The ground-state spin of Fe₈ as a sulfide-bridged doubly bridged double cubane

Sites 1, 2, 7, 8 are Fe²⁺ (s = 2); sites 3, 4, 5, 6 are Fe³⁺ (s = 5/2). H = Σ J Sᵢ·Sⱼ over 14 bonds (model values, cm⁻¹):
J = 300 on 3–4, 3–6, 4–5, 5–6
J = 100 on 1–3, 1–4, 2–3, 2–4, 5–7, 5–8, 6–7, 6–8
J = 50 on 1–2, 7–8
Without diagonalizing, which total spin from 0 to 18 has the least energy E(S)? M is the total Sᶻ.

Bounds are rounded outwards (lower ones down, upper ones up). Differences and the percentage come from the printed bounds.

Lieb–Mattis fails on the loop 1–2–3–1, with its 3 antiferromagnetic bonds. A best collinear state turns 2, 3, 5, 7 down and frustrates 1–4, 2–3, 5–7, 6–8, for an energy −11900 + 2×2000 = −7900 and |M| = 0.

S(A) sums the spins on the sites A, and a ⊗ b → c gives the sizes of two spins and of their sum. In a coupled state Sᵢ acts as gᵢS(A) (projection theorem), with g = 1 at first. Joining A to B adds the energy K times the product S(A)·S(B), where K = Σ J gᵢgⱼ over the bonds between them:
  Align S(3,5) to 5: g = 1/2.
  Align S(4,6) to 5: g = 1/2.
  S₇ with S₈, 2 ⊗ 2 → 0: product (0 − 6 − 6)/2 = −6, K = 50, energy −300.
  S₁ with S₂, 2 ⊗ 2 → 0: product (0 − 6 − 6)/2 = −6, K = 50, energy −300.
  S(3,5) with S(4,6), 5 ⊗ 5 → 0: product (0 − 30 − 30)/2 = −30, K = 4×300×(1/2)×(1/2) = 300, energy −9000.
So min E ≤ −2×300 − 9000 = −9600, with S = 0. DMRG finds nothing lower, which leaves E(0) ≤ −9600. Any sector with a lower bound above that is out.

Split H − 400M into solvable pieces, whose minima add up to a lower bound. M′ is a piece's own M:
  −50 S₁·S₂ is least at 2 ⊗ 2 → 4: 50×(−4) = −200; likewise S₇·S₈
  100 S₃·S₆ is least at 5/2 ⊗ 5/2 → 0: 100×(−8.75) = −875; likewise S₄·S₅
  50 S(1,2,3,4)² − 400M′ is least at spin 3: 50×12 − 400×3 = −600; likewise S(5,6,7,8)²
  200 S(3,5)·S(4,6) is least at 5 ⊗ 5 → 0: 200×(−30) = −6000
Bonds in several pieces get their full J: 100 − 50 = 50 on 1–2; 200 + 100 = 300 on 3–4, 3–6 (and bonds equivalent by symmetry). The pieces' fields total 400 on every site. Subtract the squares' s(s+1) terms, 2950. The sum is −2×200 − 2×875 − 2×600 − 6000 − 2950 = −12300, so at M = S, E(S) ≥ −12300 + 400S. That reaches −9600 at S ≈ 6.75, and excludes S ≥ 7.

A moment bound minimizes ⟨H⟩ requiring only ⟨O†O⟩ ≥ 0 for spin polynomials O of a given degree (at degree 3, scalars and vectors on connected sites), and that S² acts as S(S+1) in the moments used. Optimality adds two facts about a sector's lowest state: ⟨[H, Sᵢ·Sⱼ×Sₖ]⟩ = 0, and ⟨[O, [H, O]]⟩ ≥ 0 for O = Σ c Sᵢ·Sⱼ. Certified bounds on E(S) (costs are for S = 0), with a dash where one wasn't run:
S | multiplets | degree 1 (7 moments, <0.1 s) ≥ | degree 2 (67, <0.1 s) ≥ | + optimality (67, 0.1 s) ≥ | + degree 3 (278, 0.8 s) ≥ | trial ≤
0 | 1650 | −11100.1 | −9600.1 | −9600.1 | −9600.1 | −9600.0
1 | 4735 | −11077.8 | −9570.1 | −9569.5 | −9567.2 | −9332.7
2 | 7221 | −11033.4 | −9515.1 | – | – | –
3 | 8844 | −10966.7 | −9435.1 | – | – | –
4 | 9500 | −10877.8 | −9330.9 | – | – | –
5 | 9250 | −10766.7 | −9203.3 | – | – | –
6 | 8290 | −10633.4 | −9052.9 | – | – | –
The spins not listed are already excluded.

Degree 1 removes none; degree 2 removes S = 1 to 6. E(0) is enclosed to 0.1 cm⁻¹ (0.0010% of 9600). So the ground state has S = 0, as the collinear state suggests. The lowest level of another spin lies between −9567.2 + 9600 = 32.8 and −9332.7 + 9600.1 = 267.4 cm⁻¹ higher.

Uncertified, symmetrized ⟨Sᵢ·Sⱼ⟩ at S = 0 in the last relaxation (trial state in brackets), for one bond of each symmetry class: −6.00 (−6.00) on 1–2, 0.00 (0.00) on 1–3, −7.50 (−7.50) on 3–4, −7.50 (−7.50) on 3–6.